Is there a gap in a qutrit chain with the moves 01 ↔ 10, 11 ↔ 20 and 12 ↔ 21?

Each site of an infinite chain has the states |0⟩, |1⟩, |2⟩, and H = Σhᵢ, where hᵢ acts on 2 consecutive sites as 2P₁ + P₂ + 2P₃ + 2P₄, with orthogonal projectors on
P₁: |01⟩ − 2|10⟩
P₂: |11⟩ − |20⟩
P₃: 2|12⟩ − |21⟩
P₄: |02⟩
Bound Δ, the infimum of the positive spectrum over all finite defects and domain walls between zero-energy states.

All bounds are rounded outwards (lower ones down, upper ones up). The percentage width comes from the printed bounds, as does the percentage after “at least”, which is rounded down.

The moves conserve the count N(1) + 2N(2). Up to period 3, the repeating patterns on which no term acts are 0 and 2.

Upper bounds. H maps a finite defect in such patterns only to other shapes and positions of it, and any positive level among these is at least Δ (z is the Bloch phase per step, tried at ±1). A search of hundreds of defects for low levels gave these examples:
- …000 222… cannot move. On it H = 2.
- …000 1 000… only hops, in steps of 1. On it 5H = 10 − 4z − 4z⁻¹. At z = 1 this is 2/5.
- …222 000… reaches more than 1000 shapes. Keeping 3, 10, 40, 200, 1000 of them, always adding the narrowest neighbour (widths up to 3, 4, 5, 6, 8), and minimizing ⟨H²⟩/⟨H⟩, which ignores zero modes, gives Δ ≤ 0.475, 0.367, 0.354, 0.351, 0.350.

On 3 sites, h₁+h₂ splits the strings on which it acts into connected classes:
001 010 100 (and 1 more with this spectrum): [[2,−4,0], [−4,10,−4], [0,−4,8]]/5, eigenvalues 0, 6/5, 14/5
002 (and 1 more with this spectrum): 2
011 020 101 110 200: [[9,−5,−8,0,0], [−5,25,0,0,0], [−8,0,20,−8,0], [0,0,−8,21,−5], [0,0,0,−5,5]]/10, characteristic polynomial 25x⁵ − 200x⁴ + 559x³ − 636x² + 260x − 32, eigenvalues 0.222, 0.435, 1.65, 2.61, …
012 021 102: [[10,−4,−4], [−4,12,0], [−4,0,18]]/5, eigenvalues 6/5, 14/5, 4
111 120 201 210: [[10,−5,−5,0], [−5,21,0,−8], [−5,0,9,−8], [0,−8,−8,20]]/10, characteristic polynomial (5x − 6)(20x³ − 96x² + 107x − 6), eigenvalues 0.0592, 6/5, 1.63, 3.11
112 121 202 211 220: [[21,−8,−5,0,0], [−8,20,0,−8,0], [−5,0,25,0,0], [0,−8,0,9,−5], [0,0,0,−5,5]]/10, characteristic polynomial 25x⁵ − 200x⁴ + 559x³ − 636x² + 245x − 2, eigenvalues 0.00834, 0.790, 1.53, 2.48, …

A short certificate, checked exactly, is M = 0.53{h₁,h₂} + 0.38{h₂,h₃} + 0.09{h₃,h₄} + 0.8{h₁,h₃} + 0.2{h₂,h₄} + {h₁,h₄} + ΣᵢΣ_P aᵢ(P) g(P) Pᵢ ≥ 0, where h = Σg(P) P:
projector | g | a₁, a₂, a₃, a₄ | g − Σa
P₁ | 2 | 0.34, 0.95, 0.5, 0.08 | 0.13
P₂ | 1 | 0.36, 0.3, 0.15, 0.06 | 0.13
P₃ | 2 | 0.3, 0.9, 0.5, 0.17 | 0.13
P₄ | 2 | 0.4, 0.8, 0.4, 0.27 | 0.13
The anticommutators have total weight 1 at each distance up to 3, as in H², and farther terms commute and have products ≥ 0. So the translates of M add up to at most H² − 0.13H, and Δ ≥ 0.13.

Lower bounds. Let εₘ be the least nonzero level of m consecutive terms with open ends. Terms more than 1 apart commute, so their products are ≥ 0, and ‖h‖ ≤ 2. Squaring the block and adding its translates, as Knabe did, then gives Δ ≥ (mεₘ − 2)/(m − 1), which no length below makes positive. More flexibly, a semidefinite program makes Σᵢⱼhᵢhⱼ/(m − |i − j|) − γΣhᵢ/m + Y⊗1 − 1⊗Y ≥ 0 on the block, where Y acts on the excited states of m − 1 terms, within each class of strings that they connect. Over all translates Y cancels and only distant products are missing, so H² ≥ γH and Δ ≥ γ.
m | largest matrix | εₘ ≥ | in the class of | unknowns in Y | γ | seconds
2 | 5 | 0.00834 | 112 | 4 | fails (≈ −1.2) | 0.04
3 | 12 | 0.00863 | 1122 | 54 | 0.242 | 0.1
4 | 30 | 0.00861 | 11222 | 371 | 0.316 | 0.3
5 | 76 | 0.00860 | 112222 | 2625 | 0.339 | 5
6 | 196 | 0.00860 | 1122222 | – | not run | 0.2

What mattered at m = 4. Each version of that inequality is limited by a worst block state (uncertified), whose products at distance 0, 1, … add up to about the best γ, in units of its energy. With Y = 0 it has <1, 3, 61, 36% of its energy on successive terms, whereas Y forces equal shares.
version | % of its energy in the leading parts of h | products by distance | γ
Y = 0 | P₂: 57, P₃: 26, P₄: 17 | 1.426, −1.901, 0.036, 0.002 | none
no products beyond distance 1 | P₂: 47, P₁: 45, P₃: 8, the rest: <1 | 1.536, −1.405 | 0.131
full | P₂: 59, P₁: 40, P₃: 1, the rest: <1 | 1.413, −1.183, 0.083, 0.004 | 0.316

So 0.339 ≤ Δ ≤ 0.350, a width of 3.1% of the upper bound. The level ε₆ ≤ 0.00861, with ≈0, ≈0, <1, 4, 64, 32% of its energy on successive terms, lies at least 97% below Δ: the ends put it inside the bulk gap.